A donor with three different masses

The masses along x, y and z are 1, 2.5 and 10. In effective atomic units H = ½p_x² + 0.2p_y² + 0.05p_z² − 1/r. Enclose E, the second level with odd parity under x → −x, even parity under y → −y and even parity under z → −z, in the 3D continuum.

Bounds are rounded outwards (lower ones down, upper ones up). Gaps and percentages come from the printed numbers.

Lowering every inverse mass to 0.1 leaves a Coulomb level with n = 3, so E ≥ −1/(2·0.1·3²) ≥ −0.5556.

To prove E ≥ ε, show that H − ε has at most one negative eigenvalue. For a share t of the kinetic energy, write H − ε = [t(p² + λ²)/2 − 1/r] + W. The bracket is diagonal in the Sturmians, which are Coulomb functions with the common exponent λ and ⟨1/r⟩ = 1. Its entries are tλn − 1, with n = radial nodes + ℓ + 1, so only the first few are negative. W is a sum of squares ‖Xψ‖². Projecting each Xψ on a few Sturmians can only lower it, and leaves a finite matrix (Bazley–Fox).

Take t = 0.1, λ = 1.8 and ε = −0.1621, so that W = 0.45p_x² + 0.15p_y² + 0.0001. Drop the last term, which is positive. Let c₁ to c₈ be ψ's coefficients on (nℓ, abs(m)) = (2p, 1), (3p, 1), (4p, 1), (4f, 3), (4f, 1), (5p, 1), (5f, 3), (5f, 1). The bracket is nonnegative on all others, and on these it gives
  −0.64c₁² − 0.46c₂² − 0.28c₃² − 0.28c₄² − 0.28c₅² − 0.1c₆² − 0.1c₇² − 0.1c₈².
Projected on n ≤ 4, the term in p_x² adds
  0.9514(c₁ + (33/74)c₂ − (8√10/185)c₃ − (18/37)c₄ + 0.3768c₅ − (6√5/185)c₆ − (9√2/74)c₇ + (9√30/370)c₈)²
  + 1.084(c₂ + (7√10/55)c₃ + (1/33)c₄ − (√15/165)c₅ − (4√5/55)c₆ − (3√2/11)c₇ + (3√30/55)c₈)²
  + 0.9278(c₃ + (√10/42)c₄ − (√6/42)c₅ + (√2/2)c₆ + (2√5/21)c₇ − (2√3/21)c₈)²
  + 0.4629(c₄ + (√2/4)c₇)²
  + 0.4629(c₅ + (√2/4)c₈)²
  + 0.4050(c₆)²
  + 0.4050(c₇)²
  + 0.4050(c₈)².
The term in p_y² adds
  0.1029(c₁ + (3/8)c₂ − (√10/10)c₃ + (3/2)c₄ + (√15/10)c₅ − (3√5/40)c₆ + (3√2/8)c₇ + (√30/40)c₈)²
  + 0.1013(c₂ − (√5/5)c₆ + √2 c₇ + (√30/15)c₈)².
The sum has the diagonal 0.414, 0.929, 0.851, 0.646, 0.337, 0.826, 0.826, 0.517. Eliminating c₈ down to c₁ gives the pivots 0.517, 0.798, 0.743, 0.245, 0.471, 0.335, −0.113, 0.650. With only one negative pivot, E ≥ −0.1621.

Now every square is projected on n ≤ N + 1 and ℓ ≤ max ℓ + 1. The upper bound is Rayleigh–Ritz's on n ≤ N, with its own λ, and both are checked in interval arithmetic.
N | max ℓ | functions | λ | t | lower | upper | gap/binding | seconds, given λ
3 | 2 | 2 | 1.8 | 0.095 | −0.155 | −0.079 | 0.69 | 0.04
4 | 3 | 5 | 1.7 | 0.096 | −0.140 | −0.086 | 0.49 | 0.04
6 | 5 | 14 | 1.5 | 0.099 | −0.121 | −0.1017 | 0.18 | 0.05
8 | 7 | 30 | 1.5 | 0.099 | −0.1127 | −0.1072 | 0.050 | 0.05
11 | 10 | 70 | 1.5 | 0.098 | −0.11038 | −0.10921 | 0.011 | 0.06
15 | 11 | 154 | 1.5 | 0.097 | −0.10997 | −0.10971 | 0.0024 | 0.1
21 | 13 | 336 | 1.5 | 0.097 | −0.109886 | −0.109827 | 5.4e-4 | 0.3
29 | 16 | 672 | 1.5 | 0.097 | −0.109869 | −0.109854 | 1.4e-4 | 1
The binding energy obeys 0.109854 ≤ −E ≤ 0.109869, and relative gaps use its lower end. The earlier lower bounds fall short of the best upper one by 406% (heaviest mass) and 48% (the worked projection).

At N = 15 and ε = −0.10997, W = 0.4515p_x² + 0.1515p_y² + 0.0015p_z² + 0.000845. Without the term in p_x², the bound is −0.43; without p_y², the bound is −0.136; without p_z², the bound is −0.11083.

Keeping only the lowest angular momenta, at N = 15 and the same λ, with t searched afresh:
max ℓ | its weight in ψ at N = 29 (uncertified) | lower | upper
1 | 0.6507 | none found | −0.079
3 | 0.2145 | −0.133 | −0.095
5 | 0.0959 | −0.1164 | −0.1040
7 | 0.0293 | −0.1115 | −0.1079
9 | 0.0074 | −0.11026 | −0.10930

The best Ritz function's moments (uncertified) are ⟨1/r⟩ ≈ 0.220, ⟨x²⟩ ≈ 26.3, ⟨y²⟩ ≈ 5.43, ⟨z²⟩ ≈ 7.75, ⟨p_x²⟩ ≈ 0.132, ⟨p_y²⟩ ≈ 0.0816 and ⟨p_z²⟩ ≈ 0.555.

Other levels, bounded the same way:
sector | level | lower | upper | level − E ≥ | ≤
even in x, even in y, even in z | 1 | −1.29417 | −1.29391 | −1.18432 | −1.18404
even in x, even in y, odd in z | 1 | −0.50595 | −0.50591 | −0.39610 | −0.39604
even in x, odd in y, even in z | 1 | −0.31296 | −0.31293 | −0.20311 | −0.20306
odd in x, even in y, even in z | 1 | −0.20866 | −0.20865 | −0.09881 | −0.09878

Varying the mass along z:
mass along z | binding at least | at most
3 | 0.08286 | 0.08287
7 | 0.10043 | 0.10044
10 | 0.10985 | 0.10987
14 | 0.11939 | 0.11966